Frustrating spins 1/2 on a 10-site fragment of the face-centred cubic lattice

All 10 sites have spin s = 1/2. H = Σ J Sᵢ·Sⱼ over 19 bonds:
J = 1 on 1–5, 2–6, 3–5, 3–6, 4–5, 5–8, 5–9, 6–7, 6–8, 6–10
J = x on 1–3, 2–3, 2–7, 3–7, 3–8, 4–8, 4–9, 8–9, 8–10
As x rises from 0, bound the first point x* at which the ground state's total spin changes.

Bounds are rounded outwards (lower ones down, upper ones up), and the intercepts and slopes of the states' lines are rounded up. Percentages come from the printed bounds.

Write H = A + xB. For x ≤ 0, Lieb–Mattis applies to the sublattices {1,2,3,4,7,8,9,10} and {5,6}, of spins 8×1/2 = 4 and 2×1/2 = 1, so S = 3. Let E be the lowest energy with S = 3, and F that of the other 5 sectors. Certified diagonalization (<0.1 s) gives, at x = 0:
S | multiplets | energy ≥ | slope ⟨B⟩ ≤
0 | 42 | −2.699 | 0.343
1 | 90 | −3.012 | 1.102
2 | 75 | −3.251 | 1.652
3 | 35 | −3.466 | 2.180
4 | 9 | −0.725 | 2.169
5 | 1 | 2.499 | 2.251

Split B into solvable pieces, with S(…) summing spins:
  0.5 S(2,3,7)² ≥ 0.5×(1/2)×(3/2) = 0.375; likewise S(4,8,9)²
  0.5 S₃·S(1,8) ≥ −0.5×(1/2)×(1 + 1) = −0.5; likewise S₈·S(3,10)
  0.5 S₁·S₃ ≥ −0.5×(1/2)×(1/2 + 1) = −0.375; likewise S₈·S₁₀
Pairs in several pieces get their full J: 2×0.5 = 1 on 1–3, 3–8 (and pairs equivalent by symmetry). Subtract the squares' s(s+1) terms, 3×0.75 = 2.25. So B ≥ 2×0.375 − 2×0.5 − 2×0.375 − 2.25 = −3.25. By Weyl, F ≥ −3.251 − 3.25x while E's state at x = 0 gives E ≤ −3.465 + 2.18x, so x* ≥ 0.214/5.43 ≥ 0.0394.

E and F are concave, so they lie above their chords and below their states' lines ⟨A⟩ + x⟨B⟩. The spin holds while one of E's lines is under F's chords, and has changed once one of F's lines is under E's chords. A coarse scan first finds the spin changed at x = 0.5, so start there.
x = 0.5: E ≥ −2.386 with line −3.448 + 2.127x, and F ≥ −3.05 (S = 0) with line −2.419 − 1.261x.
  −3.465 + 2.18x minus F's chord is −0.214 at 0 and 0.675 at 0.5, so x* ≥ 0.5×0.214/0.889 ≥ 0.12.
  −2.419 − 1.261x minus E's chord is 1.047 at 0 and −0.6635 at 0.5, so x* ≤ 0.5×1.047/1.7105 ≤ 0.31.
x = 0.2: E ≥ −3.031 with line −3.463 + 2.167x, and F ≥ −2.934 (S = 2) with line −3.216 + 1.415x.
  [0, 0.2] is safe: at worst, at 0.2, −3.029 < −2.934.
  −3.463 + 2.167x minus F's chord is −0.0956 at 0.2 and 0.6705 at 0.5, so x* ≥ 0.2 + 0.3×0.0956/0.7661 ≥ 0.237.
  −2.419 − 1.261x minus E's chord is 0.3598 at 0.2 and −0.6635 at 0.5, so x* ≤ 0.2 + 0.3×0.3598/1.0233 ≤ 0.306.
x = 0.35: E ≥ −2.707 with line −3.459 + 2.152x, and F ≥ −2.874 (S = 0) with line −2.496 − 1.076x.
  −3.463 + 2.167x minus F's chord is −0.0956 at 0.2 and 0.16945 at 0.35, so x* ≥ 0.2 + 0.15×0.0956/0.26505 ≥ 0.254.
  −2.496 − 1.076x minus E's chord is 0.3198 at 0.2 and −0.1656 at 0.35, so x* ≤ 0.2 + 0.15×0.3198/0.4854 ≤ 0.299.
x = 0.28: E ≥ −2.858 with line −3.461 + 2.16x, and F ≥ −2.845 (S = 2) with line −3.026 + 0.651x.
  [0.2, 0.28] is safe: at worst, at 0.28, −2.856 < −2.845.
  −3.459 + 2.152x minus F's chord is −0.01144 at 0.28 and 0.1682 at 0.35, so x* ≥ 0.28 + 0.07×0.01144/0.17964 ≥ 0.2844.
  −3.026 + 0.651x minus E's chord is 0.01428 at 0.28 and −0.09115 at 0.35, so x* ≤ 0.28 + 0.07×0.01428/0.10543 ≤ 0.2895.
x = 0.292: E ≥ −2.8314 with line −3.4614 + 2.1581x, and F ≥ −2.8382 (S = 2) with line −2.9758 + 0.4715x.
  −3.4614 + 2.1581x minus F's chord is −0.012132 at 0.28 and 0.0069652 at 0.292, so x* ≥ 0.28 + 0.012×0.012132/0.0190972 ≥ 0.2876.
  −2.9758 + 0.4715x minus E's chord is 0.01422 at 0.28 and −0.006722 at 0.292, so x* ≤ 0.28 + 0.012×0.01422/0.020942 ≤ 0.2882.

So 0.2876 ≤ x* ≤ 0.2882. The width is 0.21% of the lower end, and Weyl's bound reached 14% of that end. To first order in x, S = 2 would cross at (−3.251 + 3.466)/(2.18 − 1.652) ≈ 0.407. Classical spins start to cant near 0.288. Further diagonalization finds a ground state with S = 2 at x = 0.289; S = 0 at x = 0.5, 1, 1.5, 2, 3, 5 and 10.